Two unequal rooms joined by three doors

The hard box 0 < x < 25, 0 < y < 12 has a thin hard wall at x = 15, open for 0 < y < 2, 3 < y < 4 and 10 < y < 11. Bound the lowest levels of the continuum −∇².

Bounds, including those on the lowest level's shift, are rounded outwards (lower ones down, upper ones up). Gaps, percentages and the shift come from the printed numbers.

Without the wall, the first levels are 769π²/90000 = 0.08433 and 1201π²/90000 = 0.1317. With the doors shut, the first is 41π²/3600 = 0.11240383. At energy E, the mode sin qy with q = mπ/12 has κ = √(q² − E), and with unit value at the wall and zero at both ends, its slope drops there by D = κ(coth 15κ + coth 10κ).

Weinstein's method lowers the levels by relaxing ψ = 0 on the wall to the single condition ∫gψ dy = 0. Take g = 7 on (2, 2.25), 4 on (2.25, 2.75), 10 on (2.75, 3), 12 on (4, 4.25), 5 on (4.25, 9.75), 3 on (9.75, 10), 3 on (11, 11.25) and 1 on (11.25, 12), so that G = ∫g sin qy dy = [7 cos(2q) − 3 cos(9q/4) + 6 cos(11q/4) − 10 cos(3q) + 12 cos(4q) − 7 cos(17q/4) − 2 cos(39q/4) − 3 cos(10q) + 3 cos(11q) − 2 cos(45q/4) − cos(12q)]/q. At E = 0.112:

m | κ | D | G | G²/D ≤
1 | 0.208473i | −14.50 | 31.461 | −68.26
2 | 0.40269 | 0.8056 | −2.136 | 5.67
3 | 0.7105 | 1.421 | −0.841 | 0.50
4 | 0.9923 | 1.985 | 0.609 | 0.19
5 | 1.2655 | 2.531 | −2.993 | 3.54
6 | 1.5347 | 3.069 | 1.331 | 0.58
7 | 1.802 | 3.604 | −3.022 | 2.54
8 | 2.0675 | 4.135 | −4.413 | 4.71
9 | 2.3323 | 4.665 | −2.203 | 1.05
10 | 2.5965 | 5.193 | −3.328 | 2.14

The later terms add at most 25.49, for a total of at most −21.85. A negative total means that the constraint removes the one level below E, so λ₁ ≥ 0.112. From above, let ψ solve −∇²ψ = Eψ in each room. Across the doors it is piecewise linear, with 0 at the ends and 3 at 1, 4 at 1.5, 6 at 3.5 and 3 at 10.5. Its transform is F = [sin(q) + 10 sin(3q/2) − 8 sin(2q) − 12 sin(3q) + 24 sin(7q/2) − 12 sin(4q) − 6 sin(10q) + 12 sin(21q/2) − 6 sin(11q)]/q². At E = 0.1123:

m | κ | D | F | F²D ≤
1 | 0.2091915i | −56.35 | 4.1996 | −993.8
2 | 0.4023 | 0.8049 | 4.172 | 14.1
3 | 0.7103 | 1.421 | 5.656 | 45.5
4 | 0.9921 | 1.984 | 0.659 | 0.9
5 | 1.2654 | 2.531 | 2.089 | 11.1
6 | 1.5346 | 3.069 | 0.249 | 0.2
7 | 1.8017 | 3.603 | 3.518 | 44.6
8 | 2.0674 | 4.135 | 4.146 | 71.1
9 | 2.332 | 4.664 | 2.834 | 37.5
10 | 2.5965 | 5.193 | 1.641 | 14.0

The later terms add at most 416.1, for a total of at most −338.7. This has the sign of ∫|∇ψ|² − Eψ², so λ₁ ≤ 0.1123. With several functions of each kind the sums become matrices, whose negative eigenvalues count the levels. The first row below starts afresh, with a constant g on each piece of wall and a single hat function in each door, and later rows subdivide these, most finely near the wall's tips.

functions g, ψ | λ₁ | λ₂ | λ₃ | λ₄ | λ₁'s gap/shift | time
3, 3 | 0.11202 to 0.11226 | 0.1659 to 0.1668 | 0.2422 to 0.2435 | 0.3115 to 0.3177 | 113% | 0.2 s
13, 9 | 0.112166 to 0.112217 | 0.1664 to 0.1666 | 0.2430 to 0.2433 | 0.3173 to 0.3176 | 24% | 0.2 s
26, 20 | 0.112185 to 0.112198 | 0.1664 to 0.1666 | 0.2431 to 0.2432 | 0.3174 to 0.3176 | 6.1% | 0.5 s
55, 47 | 0.1121908 to 0.1121921 | 0.1665 to 0.1666 | 0.2431 to 0.2432 | 0.3174 to 0.3176 | 0.61% | 0.9 s

The shift of λ₁ from the shut room is 0.0002117 to 0.0002131, and the table divides by the first. That is 0.8% of what removing the wall would give, with 33% of it open.